Casimir inequalities for a spin-(½, ½, ½, 3/2, 1) Heisenberg strip with five sites and one square per cell

Each cell n ∈ ℤ has spins aₙ, bₙ, cₙ, dₙ and fₙ of lengths ½, ½, ½, 3/2 and 1 (ħ = 1), and

H = Σₙ [aₙ·bₙ + cₙ·dₙ + aₙ·cₙ + bₙ·dₙ + cₙ·fₙ + fₙ·aₙ₊₁].

Bound the ground-state energy per cell, e, in exact rationals by adding angular momenta.

Bounds and percentage ranges are rounded outwards (lower ends down, upper ends up), but a fraction's decimal after ≈ is rounded to the nearest. The gap and percentages come from the printed bounds.

Averaged over n, let x = ⟨aₙ·bₙ⟩, y = ⟨cₙ·dₙ⟩, z = ⟨aₙ·cₙ⟩, u = ⟨bₙ·dₙ⟩, v = ⟨cₙ·fₙ⟩ and w = ⟨fₙ·aₙ₊₁⟩, so that e = x + y + z + u + v + w. A block here is two groups of spins, with one coupling inside each and one between them. The pairs in a group of total length A add up to [A(A + 1) − Σs(s + 1)]/2, and groups of lengths A ≥ B have a scalar product in [−B(A + 1), AB]. A block's lowest level is a linear inequality on the means, and a linear program combines these.

Single bonds give x ≥ −3/4, y ≥ −5/4, z ≥ −3/4, u ≥ −5/4, v ≥ −1 and w ≥ −1, so e ≥ −3/4 − 5/4 − 3/4 − 5/4 − 1 − 1 = −6.

Blocks of three spins:
- b₁·(a₁ + d₁) ≥ −½×(2 + 1), so x + u ≥ −3/2 (the last optimum had −2).
- c₁·(d₁ + f₁) ≥ −½×(5/2 + 1), so y + v ≥ −7/4 (was −9/4).
- a₂·(f₁ + c₂) ≥ −½×(3/2 + 1), so z + w ≥ −5/4 (was −7/4).
Then e = (x + u) + (y + v) + (z + w) ≥ −3/2 − 7/4 − 5/4 = −9/2 = −4.5. An optimal point is x = −1/2, y = −1, z = −1/2, u = −1, v = −3/4, w = −3/4. Such blocks of four, five or six gain nothing in x, y, z, u, v and w alone.

All two-group blocks of up to six among seven consecutive spins (ordered a₁, b₁, c₁, d₁, f₁, a₂, …), with 30 unknowns, stay at −9/2.

From above, take products of blocks in which two groups at full length are coupled to their least total spin. The projection theorem gives the moments, and a bond between blocks has their product. Periods of 1 and 2 cells were searched.
- Single spins, repeated every two cells: point a₁, d₁, f₁, b₂, c₂ up and b₁, c₁, a₂, d₂, f₂ down. Then x = −1/4, y = −3/4, z = −1/4, u = −3/4, v = −1/2 and w = −1/2, so e ≤ −3.
- Pairs, repeated every two cells: couple d₁ with b₁ to total spin 1, pointing down, so that ⟨b₁·d₁⟩ = −5/4, ⟨dᶻ₁⟩ = −5/4 and ⟨bᶻ₁⟩ = 1/4; likewise d₂ with b₂, pointing up; couple f₁ with a₂ to total spin ½, pointing down, so that ⟨f₁·a₂⟩ = −1, ⟨fᶻ₁⟩ = −2/3 and ⟨aᶻ₂⟩ = 1/6; likewise f₂ with a₃, pointing up; point c₁ up and c₂ down. Then x = −1/24, y = −5/8, z = −1/12, u = −5/4, v = −1/3 and w = −1, so e ≤ −10/3 ≈ −3.3333.
- Up to five spins, repeated every cell: couple f₁ + b₂ + c₂ (spin 2) with a₂ + d₂ (spin 2) to a singlet, so that, for example, ⟨f₁·a₂⟩ = −3/4, ⟨f₁·d₂⟩ = −9/4, ⟨a₂·b₂⟩ = −3/8 and ⟨b₂·d₂⟩ = −9/8. Then x = −3/8, y = −9/8, z = −3/8, u = −9/8, v = 0 and w = −3/4, so e ≤ −15/4 = −3.75.

Numerically, locally translation-invariant density matrices on 9 spins certify e ≥ −4.244 (2 s for the best cluster tried), and a matrix-product state of bond dimension 32 certifies e ≤ −4.206 (3 s). The gap between the rational bounds −9/2 and −15/4 is 0.750, about 18% of |e| ≈ 4.206. By the numerical bounds, the rational lower bound's own error is 34 to 40% of that gap.

The matrix-product state has x = −0.258, y = −1.036, z = −0.241, u = −1.192, v = −0.607 and w = −0.872 (uncertified). Its excess over −9/2 is the sum of each inequality's slack times its multiplier:

inequality | slack | multiplier | product
x + u ≥ −3/2 | 0.050 | 1 | 0.050
y + v ≥ −7/4 | 0.107 | 1 | 0.107
z + w ≥ −5/4 | 0.137 | 1 | 0.137

These products, from the rounded means, add up to 0.294.